A correlation in the repulsive lattice gas on a two-dimensional net with coordination 4 and 5

The infinite net has sites A, B, C and D in each cell (x,y). The bonds are A–B, A–C, A–C(1,0), A–C(0,−1), A–D(1,−1), B–D, B–D(1,0), B–D(0,−1), C–D and their translates, where a bare letter means cell 0. Each site holds n = 0 or 1 particles. The Boltzmann weight has a factor (1/3)^(nᵢnⱼ) for each bond and 5^nᵢ for each site. Bound ⟨nᵢnⱼ⟩ on sites B and D(0,−1), averaged over the lattice's symmetries, in any periodic Gibbs state.

Bounds are rounded outwards (lower ones down, upper ones up), and the gaps between them come from the printed numbers.

Averaging over lattice symmetries keeps a state Gibbs. In a Gibbs state any finite set of free sites has Boltzmann probabilities given its boundary (the Dobrushin–Lanford–Ruelle equations), but the boundary's distribution is unknown. So any quantity's average lies between its least and greatest conditional mean, and terms that average to zero by symmetry may be added to it first. The tables give these conditional means, with one boundary state for each distinct row of means, and in each ⟨X⟩ is the wanted average.

Let site 0 = A be free, with the boundary 1 = B, 2 = C, 3 = C(1,0), 4 = C(0,−1), 5 = D(1,−1). Take X = (n₀n₃ + n₀n₄)/2, Y = n₁, V = (n₃ + n₄)/2 and W = n₂. By symmetry ⟨Y⟩ = ⟨V⟩ and ⟨Y⟩ = ⟨W⟩.
boundary | odds 0:1 | X | Y | V | W | X + (5/24)(Y − V) − (2/27)(Y − W)
00000 | 1:5 | 0 | 0 | 0 | 0 | 0
00010 | 3:5 | 5/16 | 0 | 1/2 | 0 | 0.208
00011 | 9:5 | 5/28 | 0 | 1/2 | 0 | 0.074
00110 | 9:5 | 5/14 | 0 | 1 | 0 | 0.149
00111 | 27:5 | 5/32 | 0 | 1 | 0 | −0.052
01000 | 3:5 | 0 | 0 | 0 | 1 | 0.074
01010 | 9:5 | 5/28 | 0 | 1/2 | 1 | 0.148
01011 | 27:5 | 5/64 | 0 | 1/2 | 1 | 0.048
01110 | 27:5 | 5/32 | 0 | 1 | 1 | 0.022
01111 | 81:5 | 5/86 | 0 | 1 | 1 | −0.076
10000 | 3:5 | 0 | 1 | 0 | 0 | 0.134
10010 | 9:5 | 5/28 | 1 | 1/2 | 0 | 631/3024
10011 | 27:5 | 5/64 | 1 | 1/2 | 0 | 0.108
10110 | 27:5 | 5/32 | 1 | 1 | 0 | 0.082
10111 | 81:5 | 5/86 | 1 | 1 | 0 | −0.016
11000 | 9:5 | 0 | 1 | 0 | 1 | 0.208
11010 | 27:5 | 5/64 | 1 | 1/2 | 1 | 0.182
11011 | 81:5 | 5/172 | 1 | 1/2 | 1 | 0.133
11110 | 81:5 | 5/86 | 1 | 1 | 1 | 0.058
11111 | 243:5 | 5/248 | 1 | 1 | 1 | 0.020
X is least at 00000, 01000 and two other rows, so ⟨X⟩ ≥ 0. X + (5/24)(Y − V) − (2/27)(Y − W) is greatest at 10010, so ⟨X⟩ ≤ 631/3024.

Using every such identity gives a linear program for the boundary states' probabilities. Each row below adds one set of free sites, which replaces any that it contains. Gaps are relative to |⟨nᵢnⱼ⟩|, which is 0.105 at the last row's midpoint.
region added | unknowns | ⟨nᵢnⱼ⟩ ≥ | ⟨nᵢnⱼ⟩ ≤ | gap | time
each single site | 36 | 0.021 | 0.163 | 135% | 0.02 s
C(0,−1), A | 128 | 0.076 | 0.142 | 63% | 0.02 s
A, B | 208 | 0.081 | 0.129 | 46% | 0.04 s
A, C | 288 | 0.082 | 0.127 | 43% | 0.1 s
C(0,−1), A, B | 336 | 0.086 | 0.123 | 35% | 0.1 s
A, B, C | 400 | 0.086 | 0.122 | 34% | 0.2 s
C(0,−1), A, B, C(1,0) | 432 | 0.092 | 0.118 | 25% | 0.2 s
A, B(1,0), C(1,0), D(1,0), A(1,1) | 832 | 0.095 | 0.116 | 20% | 0.9 s
B(0,−1), C(0,−1), D(0,−1), A, B, C | 1,360 | 0.095 | 0.115 | 19% | 6 s

In row 7, the range is [0.014, 0.245] from one region and its own symmetries alone, [0.057, 0.135] with identities between single sites and [0.088, 0.121] with those between pairs. With the weight (1/3)^(nᵢnⱼ) changed to w^(nᵢnⱼ), row 7 gives [0.011, 0.023] at w = 1/8, [0.031, 0.050] at w = 1/5, [0.203, 0.221] at w = 1/2 and [0.352, 0.358] at w = 2/3.